Cutting planes from counting electrons and coupling spins: 7 electrons in 6 orbitals of NiN at 3.25 Å

NiN, with its nuclei 3.25 Å apart along z. We keep 7 electrons in 6 atom-centred combinations of ROHF/def2-TZVP orbitals of the quartet, and freeze the other 28. They are 1 = s(N), 2 = s(Ni), 3 = p(N→Ni), 4 = dxy(Ni), 5 = px(N), 6 = py(N).

H = Σ h_pq E_pq + ½ Σ (pq|rs)(E_pq E_rs − δ_qr E_ps), where E_pq = a_p†a_q + b_p†b_q, and a and b annihilate up and down electrons. Our bounds are for this finite model, defined by these rounded integrals, with h_pq = h_qp, (pq|rs) = (qp|rs) = (rs|pq) and all others zero. All energies are in millihartree.
h11 = −3719, h22 = −1433, h33 = −3159, h44 = −1679, h55 = −3234, h66 = −3234, h12 = −49, h13 = −104, h23 = 11
(11|11) = 681, (11|22) = 165, (11|33) = 615, (11|44) = 156, (11|55) = 649, (11|66) = 649, (22|22) = 282, (22|33) = 183, (22|44) = 368, (22|55) = 168, (22|66) = 168, (33|33) = 626, (33|44) = 176, (33|55) = 582, (33|66) = 582, (44|44) = 988, (44|55) = 159, (44|66) = 159, (55|55) = 675, (55|66) = 607, (66|66) = 675
(12|12) = 1, (13|13) = 118, (15|15) = 131, (16|16) = 131, (23|23) = 5, (24|24) = 7, (25|25) = 1, (26|26) = 1, (35|35) = 33, (36|36) = 33, (56|56) = 34
(11|12) = 8, (11|13) = −25, (11|23) = −12, (22|12) = −3, (22|13) = 21, (33|12) = 6, (33|13) = 30, (33|23) = −8, (44|12) = −6, (44|13) = 20, (44|23) = −9, (55|12) = 6, (55|13) = 7, (55|23) = −9, (66|12) = 6, (66|13) = 7, (66|23) = −9
(12|13) = −6, (12|23) = 1, (13|23) = 5, (15|25) = 1, (15|35) = 12, (16|26) = 1, (16|36) = 12, (24|34) = −1, (25|35) = −1, (26|36) = −1

How far can a lower bound on the energy E of the lowest quartet be raised by linear inequalities that can be derived by hand, with no new matrix conditions? The variational 2-RDM (two-electron reduced density matrix) lower bound, or bootstrap, is a semidefinite program. Its unknowns are the one- and two-body moments (expectation values), and it minimizes ⟨H⟩ under conditions that the true state meets. The moments that it finds, the minimizer, need not be those of any state. They can be taken real, and averaged over spin rotations and the changes of orbitals' signs that leave H unchanged. For an open shell, averaging over rotations makes the program smaller but the bound weaker. We start with the sum rules ⟨N⟩ = 7, ⟨E_pq N⟩ = 7⟨E_pq⟩ and ⟨S²⟩ = 15/4, and with ⟨O†O⟩ ≥ 0 for every O that removes two electrons (the P condition), adds two (Q) or moves one (G). At each step we try several further conditions, and keep the cheapest that gains at least nine tenths as much as the best.

For orbital 1, say, n1 = E11, m1 = 2 − n1, q1 = n1 − 1, S1 is its spin, and z1 and s1 project on zero and single occupation. A configuration lists the number of electrons in each orbital. The upper bound comes from a truncated configuration-interaction (CI) trial state, here CI in the configurations 211111, 202111, 112111 and 220111, at −12380.159. Its main configurations, with their weights rounded down, are 211111 92.4%, 202111 6.3%, 112111 0.72%, 220111 0.41%. We build several such states with the help of full CI, which is affordable here, and pick one with a small error. Full CI also guides the search, by showing how much is left to gain. Numbers are computed in floating point unless they are called proved. Proved bounds are rounded outwards. Unproved energies and gains can be off by 1 in their last digit, as we round them so that they add up. Working uses the printed numbers, an expectation value given without working uses the unrounded moments, and a 0 may be a small number rounded.

Step 1. P, Q and G give −12389.194, which leaves a gap of 9.035. We show a few of the moments, rounded, in units of 10⁻⁴. We mostly pick ones that differ a lot from the trial state's, or that a test below depends on.
moment | meaning | trial state | minimizer
s3 | p(N→Ni) singly occupied | 9248 | 8599
q2q4 | excess electrons in s(Ni) times excess electrons in dxy(Ni) | 0 | −258
S1·S2 | spin correlation of s(N) and s(Ni) | −16 | −38
S2·S3 | spin correlation of s(Ni) and p(N→Ni) | −3105 | −5873
S4·S5 | spin correlation of dxy(Ni) and px(N) | 26 | 1836
S4·S6 | spin correlation of dxy(Ni) and py(N) | 26 | 1836
E32 | an electron from s(Ni) to p(N→Ni) | 3303 | 4514
Against the trial state, the minimizer changes the terms of H that move no electrons by +3.88. Among the others, it saves most on moving an electron from s(Ni) to p(N→Ni) (−11.09).

To find the numbered tests, we scan thousands of simple inequalities at the minimizer, and pick a few that it breaks, favouring short ones with a large estimated gain. For contrast, we sometimes add one that it meets.

(1) W = 3 S2·S3 − 5 S3·S5 vanishes unless p(N→Ni) has an unpaired electron. If only orbital 2 has one too, W ≥ −9/4, and if only 5 has, W ≥ −5/4. If both have, W is −½ in the quartet and −3 or 4 in the doublets. So W ≥ −3 s3.
⟨3 s3 + 3 S2·S3 − 5 S3·S5⟩ = 3(8599) + 3(−5873) − 5(2026) = −1952, which is impossible. The trial state gives 6992. Mixing in 1952/8944 ≈ 22% of the trial state would repair it, so alone it can close at most that much of the gap.

(2) An odd number of electrons in s(N) and s(Ni) leaves a net spin. With Y = m1 + q2 + 2 q4 and T = S1 + S2, Y + 2Tz is odd, so its square is at least 1, and averaging over rotations gives 3Y² + 4T² ≥ 3.
⟨Y²⟩ = ⟨5 + m1 + 2 z1 − s2 − 4 s4 + 2 m1q2 + 4 m1q4 + 4 q2q4⟩ = 50000 + 73 + 2(2) − 8691 − 4(9860) + 2(20) + 4(−13) + 4(−258) = 902
⟨T²⟩ = ⟨¾ s1 + ¾ s2 + 2 S1·S2⟩ = ¾(69) + ¾(8691) + 2(−38) = 6494
⟨3Y² + 4T² − 3⟩ = 3(902) + 4(6494) − 30000 = −1318, which is impossible. The trial state gives 309. So alone it can close at most 1318/1627 ≈ 81% of the gap.

(3) X = −q2 − 2 q4 takes integer values, so X² ≥ X.
⟨X⟩ = ⟨−q2 − 2 q4⟩ = −(−1273) − 2(−139) = 1551
⟨X²⟩ = ⟨5 − s2 − 4 s4 + 4 q2q4⟩ = 50000 − 8691 − 4(9860) + 4(−258) = 837
⟨½X(X − 1)⟩ = ½(837) − ½(1551) = −357, which is impossible. The trial state gives 42.

A condition's cost is its number of Lagrange multipliers: one for an equation or inequality, and r(r + 1)/2 for each spin block with r rows, which makes 2034 for P, Q and G. Its gain is the rise in the bound when we add it and solve again.
condition | cost | gain
(1) alone | 1 | 0.323
(2) alone | 1 | 1.826
(3) alone | 1 | 3.131
(1), (2) and (3) | 3 | 3.429
(3) for every choice of orbitals | 30 | 3.131
(1) for every choice of orbitals | 120 | 0.330
(2) for every choice of orbitals | 120 | 1.826
We keep (3) alone, and the gap falls to 5.904.

Step 2.
moment | meaning | trial state | minimizer
q2q4 | excess electrons in s(Ni) times excess electrons in dxy(Ni) | 0 | −58
q3q4 | excess electrons in p(N→Ni) times excess electrons in dxy(Ni) | 0 | 53
S2·S3 | spin correlation of s(Ni) and p(N→Ni) | −3105 | −6057
S4·S5 | spin correlation of dxy(Ni) and px(N) | 26 | 1727
E32 | an electron from s(Ni) to p(N→Ni) | 3303 | 4764

(4) Let T = S2 + S3 + S5, the spin of s(Ni), p(N→Ni) and px(N), and X = s2 + s3 + s5 − 2. If all are singly occupied, X = 1 and a spin is left over, so T² ≥ ¾. Otherwise X ≤ 0. So T² ≥ ¾X.
⟨T² − ¾X⟩ = ⟨3/2 + 2 S2·S3 + 2 S2·S5 + 2 S3·S5⟩ = 15000 + 2(−6057) + 2(−2210) + 2(2125) = 2716, so it holds. The trial state gives 8527.

(5) W = 3 S2·S3 − 5 S2·S4 vanishes unless s(Ni) has an unpaired electron. If only orbital 3 has one too, W ≥ −9/4, and if only 4 has, W ≥ −5/4. If both have, W is −½ in the quartet and −3 or 4 in the doublets. So W ≥ −3 s2.
⟨3 s2 + 3 S2·S3 − 5 S2·S4⟩ = 3(9082) + 3(−6057) − 5(1988) = −865, which is impossible. The trial state gives 8838. So alone it can close at most 865/9703 ≈ 9% of the gap.

(6) An orbital that is empty or doubly occupied acts as a spin ½ (Anderson's pseudospin), which adding a pair flips. W = ¼[(n3 − 1)(n4 − 1) + (E34² + E43²)] is a product of the pseudospins of p(N→Ni) and dxy(Ni). It is ¼ or −¾ if neither is singly occupied, and otherwise 0. So W ≤ ¼(1 − s4).
⟨¼(1 − s4) − W⟩ = ⟨¼ − ¼ s4 − ¼ q3q4 − ½ E43²⟩ = 2500 − ¼(9982) − ¼(53) − ½(6) = −11.75, which is impossible. The trial state gives 0.

(7) An odd number of electrons in s(N) and s(Ni) leaves a net spin. With Y = m1 − q2 − 2 q4 and T = S1 + S2, Y + 2Tz is odd, so 3Y² + 4T² ≥ 3.
⟨Y²⟩ = ⟨5 + m1 + 2 z1 − s2 − 4 s4 − 2 m1q2 − 4 m1q4 + 4 q2q4⟩ = 50000 + 84 + 2(5) − 9082 − 4(9982) − 2(21) − 4(−5) + 4(−58) = 830
⟨T²⟩ = ⟨¾ s1 + ¾ s2 + 2 S1·S2⟩ = ¾(73) + ¾(9082) + 2(−45) ≈ 6776
⟨3Y² + 4T² − 3⟩ = 3(830) + 4(6776) − 30000 = −406, which is impossible. The trial state gives 309. So alone it can close at most 406/715 ≈ 57% of the gap.

condition | cost | gain
(5) alone | 1 | 0.052
(6) alone | 1 | 0.022
(7) alone | 1 | 0.422
(2) alone | 1 | 0.154
(5), (6) and (7) | 3 | 0.442
(4) for every choice of orbitals | 20 | 0.000
(6) for every choice of orbitals | 30 | 0.068
(7) for every choice of orbitals | 60 | 0.498
(5) for every choice of orbitals | 120 | 0.215
(2) for every choice of orbitals | 120 | 0.154
The last addition has cut the gain of (2) from 1.826 to 0.154. We keep (7) for every choice of orbitals, and the gap falls to 5.406.

Step 3.
moment | meaning | trial state | minimizer
q2q3 | excess electrons in s(Ni) times excess electrons in p(N→Ni) | −680 | −845
q2q4 | excess electrons in s(Ni) times excess electrons in dxy(Ni) | 0 | −52
S4·S5 | spin correlation of dxy(Ni) and px(N) | 26 | 1625
S4·S6 | spin correlation of dxy(Ni) and py(N) | 26 | 1625
E32 | an electron from s(Ni) to p(N→Ni) | 3303 | 4618

(8) An odd number of electrons in s(N) and p(N→Ni) leaves a net spin. With Y = m1 − 2 q2 − q3 − 2 q4 and T = S1 + S3, Y + 2Tz is odd, so 3Y² + 4T² ≥ 3.
⟨Y²⟩ = ⟨9 + m1 + 2 z1 − 4 s2 − s3 − 4 s4 − 4 m1q2 − 2 m1q3 − 4 m1q4 + 4 q2q3 + 8 q2q4 + 4 q3q4⟩ = 90000 + 102 + 2(10) − 4(9133) − 9070 − 4(9979) − 4(24) − 2(89) − 4(−18) + 4(−845) + 8(−52) + 4(38) = 758
⟨T²⟩ = ⟨¾ s1 + ¾ s3 + 2 S1·S3⟩ = ¾(82) + ¾(9070) + 2(−7) = 6850
⟨3Y² + 4T² − 3⟩ = 3(758) + 4(6850) − 30000 = −326, which is impossible. The trial state gives 0.

(9) Let T = S2 + S3, the spin of s(Ni) and p(N→Ni), and R = S − T. They must couple to spin 3/2, so T·S = ½(S² + T² − R²) is 0 if T² = 0, and otherwise has these ranges: T² = ¾, −¾ to 5/4; T² = 2, −3/2 to 5/2. So 5 T² − 3 T·S ≥ 0.
⟨T²⟩ = ⟨¾ s2 + ¾ s3 + 2 S2·S3⟩ = ¾(9133) + ¾(9070) + 2(−5918) ≈ 1816
⟨T·R⟩ = ⟨S1·S2 + S2·S4 + S2·S5 + S2·S6 + S1·S3 + S3·S4 + S3·S5 + S3·S6⟩ = −39 + 2035 + (−2220) + (−2220) + (−7) + (−1013) + 2146 + 2146 = 828
With T·S = T² + T·R, ⟨5 T² − 3 T·S⟩ = ⟨2 T² − 3 T·R⟩ = 2(1816) − 3(828) = 1148, so it holds. The trial state gives 12333.

condition | cost | gain
(8) alone | 1 | 0.210
(2) alone | 1 | 0.045
(9) for every choice of orbitals | 15 | 0.000
(5) for every choice of orbitals | 120 | 0.082
We keep (8) alone, and the gap falls to 5.196.

Step 4.
moment | meaning | trial state | minimizer
m1q4 | holes in s(N) times excess electrons in dxy(Ni) | 0 | −17
q3q4 | excess electrons in p(N→Ni) times excess electrons in dxy(Ni) | 0 | 39
S4·S5 | spin correlation of dxy(Ni) and px(N) | 26 | 1656
S4·S6 | spin correlation of dxy(Ni) and py(N) | 26 | 1656
E32 | an electron from s(Ni) to p(N→Ni) | 3303 | 4597
Against the trial state, the minimizer changes the terms of H that move no electrons by +7.54. Among the others, it saves most on moving an electron from s(Ni) to p(N→Ni) (−9.94).

(10) An odd number of electrons in s(N) and p(N→Ni) leaves a net spin. With Y = m1 − q3 + 2 q4 and T = S1 + S3, Y + 2Tz is odd, so 3Y² + 4T² ≥ 3.
⟨Y²⟩ = ⟨5 + m1 + 2 z1 − s3 − 4 s4 − 2 m1q3 + 4 m1q4 − 4 q3q4⟩ = 50000 + 99 + 2(10) − 9075 − 4(9981) − 2(83) + 4(−17) − 4(39) = 730
⟨T²⟩ = ⟨¾ s1 + ¾ s3 + 2 S1·S3⟩ = ¾(80) + ¾(9075) + 2(−6) ≈ 6854
⟨3Y² + 4T² − 3⟩ = 3(730) + 4(6854) − 30000 = −394, which is impossible. The trial state gives 0.

A triangle inequality says that the probabilities of an occupation pattern on three spin orbitals and of its opposite have a nonnegative sum.
condition | cost | gain
(10) alone | 1 | 0.122
(2) alone | 1 | 0.041
(10) for every choice of orbitals | 60 | 0.122
(5) for every choice of orbitals | 120 | 0.109
all triangle inequalities | 440 | 0.615
We keep all triangle inequalities, and the gap falls to 4.581.

Step 5.
moment | meaning | trial state | minimizer
q2 | excess electrons in s(Ni) | −596 | −724
S2·S3 | spin correlation of s(Ni) and p(N→Ni) | −3105 | −6130
S4·S5 | spin correlation of dxy(Ni) and px(N) | 26 | 1816
S4·S6 | spin correlation of dxy(Ni) and py(N) | 26 | 1816
E32 | an electron from s(Ni) to p(N→Ni) | 3303 | 4513

(11) W = 3 S2·S3 − 5 S3·S6 vanishes unless p(N→Ni) has an unpaired electron. If only orbital 2 has one too, W ≥ −9/4, and if only 6 has, W ≥ −5/4. If both have, W is −½ in the quartet and −3 or 4 in the doublets. So W ≥ −3 s3.
⟨3 s3 + 3 S2·S3 − 5 S3·S6⟩ = 3(9093) + 3(−6130) − 5(2147) = −1846, which is impossible. The trial state gives 6992. So alone it can close at most 1846/8838 ≈ 21% of the gap.

(12) X = m1 − q2 − q4, or 4 less the electrons in s(N), s(Ni) and dxy(Ni), takes integer values, so X² ≥ X.
⟨X⟩ = ⟨m1 − q2 − q4⟩ = 82 − (−724) − (−62) = 868
⟨X²⟩ = ⟨2 + m1 + 2 z1 − s2 − s4 − 2 m1q2 − 2 m1q4 + 2 q2q4⟩ = 20000 + 82 + 2(4) − 9152 − 9938 − 2(18) − 2(−3) + 2(−62) = 846
⟨½X(X − 1)⟩ = ½(846) − ½(868) = −11, which is impossible. The trial state gives 42. So alone it can close at most 11/53 ≈ 21% of the gap.

condition | cost | gain
(11) alone | 1 | 0.217
(12) alone | 1 | 0.030
(10) alone | 1 | 0.000
(12) for every choice of orbitals | 20 | 0.030
(10) for every choice of orbitals | 60 | 0.000
(11) for every choice of orbitals | 120 | 0.236
We keep (11) alone, and the gap falls to 4.364.

Erdahl's T1 condition is ⟨O†O + OO†⟩ ≥ 0 for any sum O of products of three annihilators. The three-body terms cancel. T2 is like T1, but for products of a creator followed by two annihilators. T2′ extends T2 by letting each of its two squares add its own single annihilators, on any of the same orbitals, to O.
These five additions cost 503, and close 52% of the gap. Leaving out each addition in turn would lose 1.040, 0.002, 0.091, 0.731 and 0.217. For comparison, P, Q and G would leave 1.507 with all of T1 at a cost of 2695, or 2.336 with all of T2′ at a cost of 30201. On top of all of T2′, our inequalities would still gain 0.846, so it doesn't imply them all.

For the member of the multiplet with Sz = S, which S₊ annihilates, instead of the average over rotations, P, Q and G alone would cost 5772 and leave an energy gap of 1.237.

For the conditions that we kept, the Lagrange multipliers write H as a constant plus terms with nonnegative expectation values (a sum-of-squares certificate, too long to print). Rounding them and the trial state, checking in exact arithmetic and rounding the result outwards proves −12384.524 ≤ E ≤ −12380.159.
Evaluating the certificate in the trial state shows where the remaining gap is, rounded so as to add up: 0.562 in P, 0.704 in Q, 1.528 in G, 0.291 in (3) and 1.279 in (11). The other conditions have under 0.001 each. Full CI gives −12381.396, so 1.237 of the gap is the trial state's own error.